Lower bounds from spin-reflection positivity for a 12-site piece of the square lattice in the Hubbard model

The sites, with one orbital each, lie on a square grid:

         1
 2   3   4   5
 6       7   8   9
10  11  12

The 13 nearest-neighbour bonds are 2–3–4–5, 7–8–9, 10–11–12, 1–4, 2–6, 4–7, 5–8, 6–10 and 7–12. The Hamiltonian is H = −t Σ hᵢⱼ + U Σ nᵢ↑nᵢ↓, where hᵢⱼ = Σσ (c†ᵢσ cⱼσ + h.c.) hops along a bond. Here t = 1 and U = 3, so energies are in units of t.

E(M) is the lowest energy of this finite lattice model with 12 electrons and Sᶻ = M, that is, with total spin at least M. We certify these energies and the spin gap.

Bounds are rounded outwards (lower ones down, upper ones up), unless marked ≈. Differences and percentages come from the printed numbers, and errors marked < are rounded up.

Sites 1, 3, 5, 6, 7, 9 and 11 form one sublattice, against five in the other, and we start from half the difference, M = 1. Exchange particles and holes for the down spins, with a sign on one sublattice. A state becomes a 792×792 matrix W, indexed by the occupations a of seven up electrons and b of seven down holes. H acts as L(W) = TW + WT + D∘W, where T is the spinless hopping, ∘ multiplies entries, and D(a, b) = 21 − 3a·b. The cross term is minus a Gram matrix.

Replacing a Hermitian W by |W| can't raise that term and changes no other, so some lowest state has W₀ ⪰ 0 (Lieb). If W ≻ 0 and L(W) ⪰ eW, then E(1) tr(W₀W) = tr(W₀L(W)) ≥ e tr(W₀W). This matrix form of Barta's bound needs only 792×792 factorizations for 627,264 amplitudes. The one-electron levels are ±2.499, ±1.756, ±1.511, ±1.049, ±0.538 and 0 (twice). W = 1 has L(W) = 2T, so the lowest seven give e ≈ 2×(−7.353) = −14.706. The best determinant found gives −7.28876 and a converged Lanczos vector −8.21539. Errors below are measured from the latter, as shares of the correlation energy between the two, 0.92663.

The matrix exp(−βT) is a projected spin-density-wave state, and multiplying its entries by exp(−gD), a Gutzwiller factor, keeps it positive. With tr W² = 1 and δ = 10⁻⁷ added to the diagonal, the largest e and the Rayleigh quotient bracket E(1) (a dash is below −100):

β | g = 0 | g = 0.05 | g = 0.1 | g = 0.2 | g = 0.3
0.3 | [−10.4, −5.7] | [−10.8, −5.3] | [−11.2, −4.8] | [−11.9, −3.8] | [−12.5, −2.9]
0.5 | [−13.7, −7.0] | [−9.5, −6.8] | [−9.9, −6.5] | [−10.7, −5.5] | [−11.4, −4.4]
0.7 | [−49, −7.36] | [−14.6, −7.45] | [−9.09, −7.33] | [−9.9, −6.6] | [−10.7, −5.5]
1.5 | [–, −6.8] | [−51, −7.47] | [−20, −7.85] | [−9.7, −7.92] | [−9.8, −7.23]
3 | [–, −6.3] | [−64, −7.1] | [−32, −7.63] | [−18.2, −7.97] | [−14.6, −7.52]
10 | [–, −6.1] | [–, −6.9] | [–, −7.45] | [–, −7.84] | [–, −7.47]

The best lower bound here, at β = 0.7 and g = 0.1, errs by 94%, and the best upper bound, at β = 3 and g = 0.2, by 26%. The latter state's own lower bound is worse than that of W = 1. Lanczos vectors grown from W = 1 needn't be positive, so δ is tuned for their lower bounds.

steps | least eigenvalue of W | δ | E(1) ≥ | error | E(1) ≤ | error
4 | −0.03 | 0.1 | −11.10 | 311% | −6.764 | 157%
8 | −0.007 | 0.1 | −9.67 | 157% | −7.948 | 29%
12 | −0.005 | 0.1 | −11.35 | 338% | −8.154 | 6.6%
16 | −0.002 | 0.01 | −10.65 | 263% | −8.205 | 1.1%
24 | −4×10⁻⁵ | 3×10⁻⁴ | −8.73 | 56% | −8.21532 | 0.0076%
32 | −2×10⁻⁷ | 3×10⁻⁵ | −8.270 | 5.9% | −8.21539 | <0.002%

After 105 Lanczos steps, W's eigenvalues begin 0.811, 0.233, 0.211, 0.189 and 0.177. With δ = 10⁻⁹ it proves −8.21540 ≤ E(1) ≤ −8.21539, in 5.6 s. Other sectors go the same way.

M | size of W | free electrons | E(M) ≥ | E(M) ≤ | E(M) − E(M − 1)
0 | 924 | −14.706 | −8.2154 | −8.2153 | –
1 | 792 | −14.706 | −8.2154 | −8.2153 | [−0.0001, 0.0001]
2 | 495 | −13.630 | −7.6265 | −7.6264 | [0.5888, 0.5890]
3 | 220 | −11.532 | −6.3872 | −6.3871 | [1.2392, 1.2394]
4 | 66 | −8.510 | −4.7622 | −4.7621 | [1.6249, 1.6251]
5 | 12 | −4.998 | −2.8925 | −2.8924 | [1.8696, 1.8698]
6 | 1 | 0.000 | 0.0000 | 0.0000 | [2.8924, 2.8925]

So E(1) belongs to a triplet, no state lies more than 0.0001 below it, and the lowest state of higher spin is 0.5888 to 0.5890 above it, against 1.076 for free electrons.